Ground-state bootstrap of a double well coupled to two harmonic modes

On the whole of ℝ³, with ħ = 1, H = ½(p_x² + p_y² + p_z²) + V and
  V = 0.5(x² − 2)² + 0.25x + 2(y − x)² + 2z² + x²z².
Bound the ground energy E₀ on both sides.

Bounds, including derived ones, are rounded outwards (lower ones down, upper ones up). Widths, growth factors and percentages come from the printed numbers, and keep two significant digits.

Expanded, V = 0.5x⁴ + x²z² − 4xy + 2y² + 2z² + 0.25x + 2. The ground state is invariant under z → −z. The partial derivatives of V are
  V_x = 2x³ + 2xz² − 4y + 0.25
  V_y = −4x + 4y
  V_z = 2x²z + 4z
Stationarity, ⟨[H, O]⟩ = 0, gives
  O = xp_x: ⟨p_x²⟩ = 2⟨x⁴⟩ + 2⟨x²z²⟩ − 4⟨xy⟩ + 0.25⟨x⟩
  O = yp_y: ⟨p_y²⟩ = −4⟨xy⟩ + 4⟨y²⟩
  O = zp_z: ⟨p_z²⟩ = 2⟨x²z²⟩ + 4⟨z²⟩
  O = p_x: 2⟨x³⟩ + 2⟨xz²⟩ − 4⟨y⟩ + 0.25 = 0
  O = p_y: −4⟨x⟩ + 4⟨y⟩ = 0
So E₀ = ⟨ε⟩, with ε = 1.5x⁴ + 3x²z² − 8xy + 4y² + 4z² + 0.375x + 2.

Every state has ⟨O†O⟩ ≥ 0, and the ground state also has ⟨O†[H, O]⟩ ≥ 0, as O cannot lower its energy. For O = ∂_x + W, with a polynomial W, these are ⟨P⟩ ≥ 0 and ⟨N⟩ ≥ 0, where
  P = xV_x + W² − W_x, N = ½V_xx − 2WV_x + 0.5|∇W|², and likewise in the other variables.

From below:
  O = ∂_x + 0.5 + 1.4x − 1.3y − 0.2x²: P₁ = 2.04x⁴ + 2x²z² − 0.56x³ + 0.52x²y + 1.76x² − 7.64xy + 1.69y² + 2.05x − 1.3y − 1.15
  O = ∂_y + 0.4 − 1.3x + 1.4y − 0.2x²: P₂ = 0.04x⁴ + 0.52x³ − 0.56x²y + 1.53x² − 7.64xy + 5.96y² − 1.04x + 1.12y − 1.24
  O = ∂_z + 2z: P₃ = 2x²z² + 8z² − 2
  ε − 0.5P₁ − 0.5P₂ − 0.5P₃ = 0.46x⁴ + x²z² + 0.02x³ + 0.02x²y − 1.645x² − 0.36xy + 0.175y² − 0.13x + 0.09y + 4.195
This equals 2.24 + x²z² + vᵀGv, where the positive pivots of G's Gaussian elimination show that it is a sum of squares:
  v = (y, x², x, 1), G = [0.175, 0.01, −0.18, 0.045; 0.01, 0.46, 0.01, −0.92; −0.18, 0.01, 0.195, −0.065; 0.045, −0.92, −0.065, 1.955], pivots ≈ 0.18, 0.46, 0.0090, 0.037
Hence E₀ ≥ 2.24.

Give weight 1 to x and z and weight 2 to y and each momentum. Both conditions, for all O up to a total weight, and stationarity, for products of two such O, form a semidefinite program in the moments. Its least and greatest ⟨H⟩ bound E₀, and its duals are checked exactly. The width between the bounds is relative to the zero-point energy, E₀ − min V ≈ 3.87.

constraints | free moments | lower | upper | width | seconds
⟨V⟩ with position moments only | 13 | −0.3574 | none | — | 0.05
weight 2, without ⟨O†[H, O]⟩ ≥ 0 | 11 | 2.44 | none | — | 0.07
weight 2 (10 operators) | 14 | 2.44 | 4.21 | 0.46 | 0.1
weight 3 (22 operators) | 39 | 3.446 | 4.08 | 0.16 | 0.3
weight 4 (49 operators) | 78 | 3.51331 | 3.608 | 0.024 | 3
weight 5 (91 operators) | 163 | 3.513487 | 3.51390 | 1.1×10⁻⁴ | 25
weight 6 (168 operators) | 268 | 3.51350087 | 3.51350099 | 3.1×10⁻⁸ | 200

Trial states give E₀ ≤ 3.70 (Hartree product) and E₀ ≤ 3.51350096 (24 oscillator states a variable). The bootstrap's upper bound passes the first at weight 4.

With constraints left out at weight 4, each bound's distance from the opposite end of the best interval, [3.51350087, 3.51350096], grows by the factor in brackets:

restriction | lower | upper
momenta appear in no product | 3.37 (×750) | 4.15 (×6.7)
no product of two momenta | 3.5103 (×17) | 4.01 (×5.3)
no O above weight 2 mixes variables | 3.486 (×140) | 4.04 (×5.6)
no O above weight 2 mixes three variables | 3.51329 (×1.1) | 3.613 (×1.1)
no O of weight 4 acts on y | 3.5105 (×16) | 3.99 (×5.0)

The same constraints bound other means. The further columns are uncertified.

mean of | certified at weight 4 | a loose optimum at weight 2, without ⟨O†[H, O]⟩ ≥ 0 | Hartree product state
x | [−1.12, −0.71] | −0.029 | −1.20
y | [−1.12, −0.71] | −0.029 | −1.20
x² | [1.411, 1.499] | 2.02 | 1.60
y² | [1.510, 1.608] | 2.03 | 1.69
z² | [0.1929, 0.1958] | 0.25 | 0.19
xy | [1.291, 1.386] | 1.85 | 1.44
y²z² | [0.280, 0.297] | not fixed | 0.31
x²z² | [0.254, 0.270] | 0.00021 | 0.30
x⁴ | [3.08, 3.34] | 4.07 | 3.50

The covariance of x and y is in [0.03, 0.89], so they are correlated. A Gaussian with variances 0.16, 0.25 and 0.19, centred at (−1.2, −1.2, 0), gives E₀ ≤ 3.710, above the best upper bound by 5.1% of the zero-point energy. The harmonic approximation min V + ½Σω, with min V ≈ −0.357 and ω ≈ 1.55, 2.86, 3.76, gives 3.728, which is provably too high.